Cutting a C₂₄H₁₆ dianion with five hexagons into fragments: lower bounds in the Hubbard model

The neutral parent is C₂₄H₁₆, with the SMILES C=C1C=CC2=CC3=C(C4=CC=CC=C4)C=CC=C3C3=CC=CC1=C23. Its 24 carbons, numbered in that order, have one π orbital each, and the 28 bonds are 1–2–…–14, 15–16–…–24, 2–23, 5–24, 7–18, 8–15, 9–14 and 19–24. The Hamiltonian is H = −t Σ hᵢⱼ + U Σ nᵢ↑nᵢ↓, where hᵢⱼ = Σσ (c†ᵢσ cⱼσ + h.c.) hops along a bond. Here t = 1 and U = 2, so energies are in units of t.

We bound E₀, the lowest energy of this finite lattice model with 26 π electrons, using interacting pieces of at most six atoms.

Bounds are rounded outwards (lower ones down, upper ones up, after a tiny safety margin that can shift even round values), unless marked “about”. Gaps and percentages come from the printed numbers.

From above, the best determinant found, which breaks spin symmetry with |n↑ − n↓| up to 0.47, gives −18.447 and a matrix-product state of bond dimension 300 gives E₀ ≤ −19.874, with a hopping energy of −31.1. For a lower bound, put xᵢ = nᵢ − 1 and qᵢ = xᵢ²/2. Since Σxᵢ = 2, the on-site terms equal 2Σqᵢ + 2, and any multiple μ(Σxᵢ − 2) can be subtracted. If H is cut into pieces, E₀ is at least the sum of their lowest eigenvalues, each taken over all electron numbers N and spins S (Anderson's bound).

Start with the bonds. Each term is shared equally among those of the 28 pieces that contain it. Here μ = 2.4, which leaves a constant of 6.8. Like pieces share a row.

piece | how many | N, S | energy ≥
−h₁₂ + 2q₁ + (2/3)q₂ − 2.4x₁ − 0.8x₂ | 1 | 3, 1/2 | −2.037
−h₂₃ + (2/3)q₂ + q₃ − 0.8x₂ − 1.2x₃ | 10 | 2, 0 | −1.653
−h₂,₂₃ + (2/3)(q₂ + q₂₃) − 0.8(x₂ + x₂₃) | 8 | 2, 0 | −1.695
−h₃₄ + q₃ + q₄ − 1.2(x₃ + x₄) | 9 | 3, 1/2 | −1.701

So E₀ ≥ 6.8 − 2.037 − 10×1.653 − 8×1.695 − 9×1.701 = −40.636. The pieces' ground states disagree: ⟨q₂⟩ is 0.144 in {1, 2} but 0.209 in {2, 23} (the symmetry-averaged trial state has 0.204). Moving a little of a term to the piece where it contributes the higher energy raises the sum.

The next table tunes the shares, then adds a free-electron piece that spans the whole graph (its minimum is −Σ|one-electron levels|), and then lets overlapping pieces trade terms Sᵢ·Sⱼ, xᵢxⱼ and longer hops that cancel in the sum. Each entry has its own tuned μ. A piece that lies inside a larger one is dropped. A linking piece is a bond that those rings miss, with its neighbours if that makes at most six.

pieces | how many | atoms in each | equal | tuned | free piece | trades | gap/hopping energy | seconds
bonds | 28 | 2 | −39.65 | −39.39 | −26.30 | −26.30 | 21% | 6.3
stars (an atom and its neighbours) | 23 | 3–4 | −24.98 | −23.47 | −23.05 | −22.47 | 8.3% | 11
connected triples | 41 | 3 | −28.11 | −27.14 | −24.00 | −23.44 | 11% | 16
hexagons with linking pieces | 7 | 4–6 | −23.82 | −22.95 | −22.02 | −21.65 | 5.7% | 30
connected sets of four | 70 | 4 | −28.25 | −22.96 | −22.64 | −21.84 | 6.3% | 160
bonds with all their neighbours | 27 | 4–6 | −25.15 | −22.69 | −22.38 | −21.20 | 4.3% | 99

For the bonds with all their neighbours, the three steps remove 47%, 6% and 22% of the equal shares' gap. Without the free piece, the tuned bonds do worse than simply dropping U, which gives about −32.63.

Here is a whole certificate on the hexagons with linking pieces, with the shares from the column “free piece” rounded. Here μ = 0.8, which leaves a constant of 3.6. A piece's slack is its mean in the trial state less its bound.

piece | copies | N, S | energy ≥ | slack
−0.75h₁₂ − 0.5h₂₃ − 0.45h₂,₂₃ + 2q₁ + 1.7q₂ + 0.2q₃ + 0.1q₂₃ − 0.75x₁ − 0.45x₂ + 0.05x₂₃ | 1 | 4, 0 | −1.420 | 0.115
−0.3h₂₃ − 0.15(h₂,₂₃ + h₂₃,₂₄) − 0.75h₃₄ − 0.55h₄₅ − 0.2h₅,₂₄ + 0.3q₂ + 1.8q₃ + 2q₄ + 1.1q₅ + 0.35q₂₃ + 0.5q₂₄ − 0.2x₂ − 0.7(x₃ + x₄) − 0.3x₅ − 0.15(x₂₃ + x₂₄) | 1 | 7, 1/2 | −1.682 | 0.278
−0.45h₅₆ − 0.2(h₅,₂₄ + h₇,₁₈) − 0.5h₆₇ − 0.15h₁₈,₁₉ − 0.1h₁₉,₂₄ + 0.9q₅ + 2q₆ + 1.15q₇ + 0.6q₁₈ + 0.45q₁₉ + 0.5q₂₄ − 0.3(x₅ + x₇) − 0.7x₆ − 0.2(x₁₈ + x₁₉) − 0.15x₂₄ | 1 | 7, 1/2 | −1.136 | 0.362
−0.25(h₇₈ + h₉,₁₀ + h₉,₁₄) − 0.55h₈₉ − 0.3h₈,₁₅ + 0.15q₇ + 1.35q₈ + 1.05q₉ + 0.05(q₁₀ + q₁₄) + 0.2q₁₅ − 0.05(x₇ + x₁₅) − 0.3x₈ − 0.15x₉ | 1 | 7, 1/2 | −1.287 | 0.212
−0.25(h₇₈ + h₇,₁₈) − 0.4h₈,₁₅ − 0.85h₁₅,₁₆ − 0.8h₁₆,₁₇ − 0.5h₁₇,₁₈ + 0.7q₇ + 0.65q₈ + 1.8q₁₅ + 2(q₁₆ + q₁₇) + 1.4q₁₈ − 0.25x₇ − 0.3x₈ − 0.65(x₁₅ + x₁₇) − 0.7x₁₆ − 0.4x₁₈ | 1 | 6, 0 | −2.399 | 0.270
−0.55(h₉,₁₀ + h₉,₁₄) − 0.95(h₁₀,₁₁ + h₁₃,₁₄) − (h₁₁,₁₂ + h₁₂,₁₃) + 0.95q₉ + 1.95(q₁₀ + q₁₄) + 2(q₁₁ + q₁₂ + q₁₃) − 0.55x₉ − 0.75(x₁₀ + x₁₄) − 0.8(x₁₁ + x₁₂ + x₁₃) | 1 | 7, 1/2 | −4.392 | 0.091
−0.55h₁₉,₂₀ − 0.3h₁₉,₂₄ − 0.85h₂₀,₂₁ − 0.9h₂₁,₂₂ − 0.65h₂₂,₂₃ − 0.35h₂₃,₂₄ + 1.55(q₁₉ + q₂₃) + 2(q₂₀ + q₂₁ + q₂₂) + q₂₄ − 0.45x₁₉ − 0.7(x₂₀ + x₂₁ + x₂₂) − 0.55x₂₃ − 0.35x₂₄ | 1 | 7, 1/2 | −2.804 | 0.308
−0.25(h₁₂ + h₃₄) − 0.2(h₂₃ + h₉,₁₀ + h₉,₁₄ + h₁₆,₁₇) − 0.4h₂,₂₃ − 0.45(h₄₅ + h₈₉ + h₁₉,₂₀) − 0.55(h₅₆ + h₇,₁₈) − 0.6(h₅,₂₄ + h₁₉,₂₄) − 0.5(h₆₇ + h₇₈ + h₁₇,₁₈ + h₂₃,₂₄) − 0.3h₈,₁₅ − 0.05(h₁₀,₁₁ + h₁₃,₁₄) − 0.15(h₁₅,₁₆ + h₂₀,₂₁) − 0.85h₁₈,₁₉ − 0.1h₂₁,₂₂ − 0.35h₂₂,₂₃ − 0.05(x₁ + x₁₀ + x₁₄) − 0.15(x₂ + x₁₇ + x₁₉ + x₂₃ + x₂₄) − 0.1(x₃ + x₄ + x₆ + x₉ + x₁₅ + x₁₆ + x₂₀ + x₂₁ + x₂₂) − 0.2(x₅ + x₇ + x₈ + x₁₈) | 1 | free | −10.602 | 0.611

So E₀ ≥ 3.6 − 1.420 − 1.682 − 1.136 − 1.287 − 2.399 − 4.392 − 2.804 − 10.602 = −22.122. The slacks add up to 2.247, which is this certificate's gap up to rounding, and 27% of that lies in the free piece. The best entry in the table of all the cuts gives −21.20 ≤ E₀ ≤ −19.874.